Magnetization steps of spins 1 on a sawtooth ring of 6 triangles

All 12 sites have spin s = 1. H = Σ J Sᵢ·Sⱼ over 18 bonds:
J = 3 on 1–2, 1–12, 2–3, 3–4, 4–5, 5–6, 6–7, 7–8, 8–9, 9–10, 10–11, 11–12
J = 1 on 1–3, 1–11, 3–5, 5–7, 7–9, 9–11
Bound the lowest energy E(S) of each total spin. With M the total Sᶻ, which M are provably the ground state's in H − hM?

Bounds on E(S) are rounded outwards (lower ones down, upper ones up). Gaps, steps and percentages come from the printed numbers.

The polarized state has E(12) = 12×3 + 6×1 = 42. A magnon Σ uᵢS⁻ᵢ lowers this by ε if εuᵢ = Σⱼ J sⱼ(uᵢ − uⱼ). Here Σⱼ J sⱼ is 8 on {1,3,5,7,9,11} and 6 on {2,4,6,8,10,12}, which leads to ε(ε − 6)(ε − 10)(ε − 12)(ε² − 13ε + 15)²(ε² − 15ε + 45)² = 0. The largest ε is 12. With each spin split into 2s spins 1/2, magnons are bosons whose hard cores and SᶻSᶻ repulsion (J > 0) only raise the energy, so E(12 − k) ≥ 42 − 12k, and ε is the saturation field. A mode with this ε has u = 1 on {1,3,5,7,9,11} and −1 on {2,4,6,8,10,12}.

For S = 3, split H − 3M into solvable pieces, whose minima add up to a lower bound. S(A) sums the spins on the sites A, and a ⊗ b → c gives the sizes of two spins and of their sum. M′ is a piece's own M:
  2 S₁·S(2,12) − M′ is least at 1 ⊗ 2 → 1: 2×(−3) − 1×1 = −7; likewise S₃·S(2,4), S₅·S(4,6), S₇·S(6,8), S₉·S(8,10) and S₁₁·S(10,12)
  0.5 S(1,2,3)² − M′ is least at spin 0: 0.5×0 − 1×0 = 0; likewise S(1,11,12)², S(3,4,5)², S(5,6,7)², S(7,8,9)² and S(9,10,11)²
Bonds in several pieces get their full J: 2 + 1 = 3 on 1–2 (and bonds equivalent by symmetry). The pieces' fields total 3×1 = 3 on every site. Subtract the squares' s(s+1) terms, 18. The sum is −6×7 − 18 = −60, so at M = S, E(S) ≥ −60 + 3S.

A moment bound minimizes ⟨H⟩ requiring only ⟨O†O⟩ ≥ 0 for spin polynomials O of a given degree (at degree 3, scalars and vectors on connected sites), and that S² acts as S(S+1) in the moments used. From degree 2 it also uses two facts about a sector's lowest state: ⟨[H, Sᵢ·Sⱼ×Sₖ]⟩ = 0, and ⟨[O, [H, O]]⟩ ≥ 0 for O = Σ c Sᵢ·Sⱼ. At S = 3 the sizes are 9 (<0.1 s), 223 (0.3 s) and 798 (1 s) moments. Certified bounds on E(S), with the pieces retuned for each S:
S | multiplets | magnons ≥ | pieces ≥ | degree 1 ≥ | degree 2 ≥ | degree 3 ≥ | trial ≤
11 | 11 | 30.000 | 29.000 | 5.999 | 28.864 | 29.949 | 30.000
10 | 66 | 18.000 | 16.000 | −5.001 | 16.730 | 18.029 | 18.199
9 | 274 | 6.000 | 3.000 | −15.001 | 5.608 | 6.703 | 6.992
8 | 869 | −6.000 | −9.334 | −24.001 | −4.501 | −3.488 | −3.034
7 | 2211 | −18.000 | −20.000 | −32.001 | −13.590 | −12.570 | −11.936
6 | 4642 | −30.000 | −30.000 | −39.001 | −21.649 | −20.625 | −19.924
5 | 8162 | −42.000 | −38.000 | −45.001 | −28.663 | −27.697 | −27.007
4 | 12,078 | −54.000 | −45.000 | −50.001 | −34.612 | −33.756 | −33.108
3 | 14,938 | −66.000 | −51.000 | −54.001 | −39.468 | −38.720 | −38.098
2 | 15,026 | −78.000 | −54.000 | −57.001 | −43.165 | −42.540 | −41.912
1 | 11,298 | −90.000 | −54.000 | −59.001 | −45.581 | −45.133 | −44.536
0 | 4213 | −102.000 | −54.000 | −60.001 | −46.685 | −46.339 | −46.266

Relative to the spectrum's width, about 42 + 46.266 = 88.266, the worst gaps to the trial energies are 63% for magnons (at S = 0), 15% for pieces (at S = 3), 27% for degree 1 (at S = 11), 2.0% for degree 2 (at S = 6) and 0.79% for degree 3 (at S = 6).

M = S is lowest wherever its trial energy − hS is below the lower bound − hS′ of every other spin S′. That proves these steps below saturation:
  M = 0 between h = 0 and −45.133 + 46.266 = 1.133
  M = 1 between h = −44.536 + 46.339 = 1.803 and −42.54 + 44.536 = 1.996
  M = 8 between h = −3.034 + 12.57 = 9.536 and 6.703 + 3.034 = 9.737
  M = 9 between h = 6.992 + 3.488 = 10.48 and 18.029 − 6.992 = 11.037
  M = 10 between h = 18.199 − 6.703 = 11.496 and 30 − 18.199 = 11.801
  M = 11 between h = 30 − 18.029 = 11.971 and 42 − 30 = 12
The widest of these, at M = 0, spans 9.4% of the saturation field. The table leaves M = 2, 3, 4, 5, 6 and 7 undecided.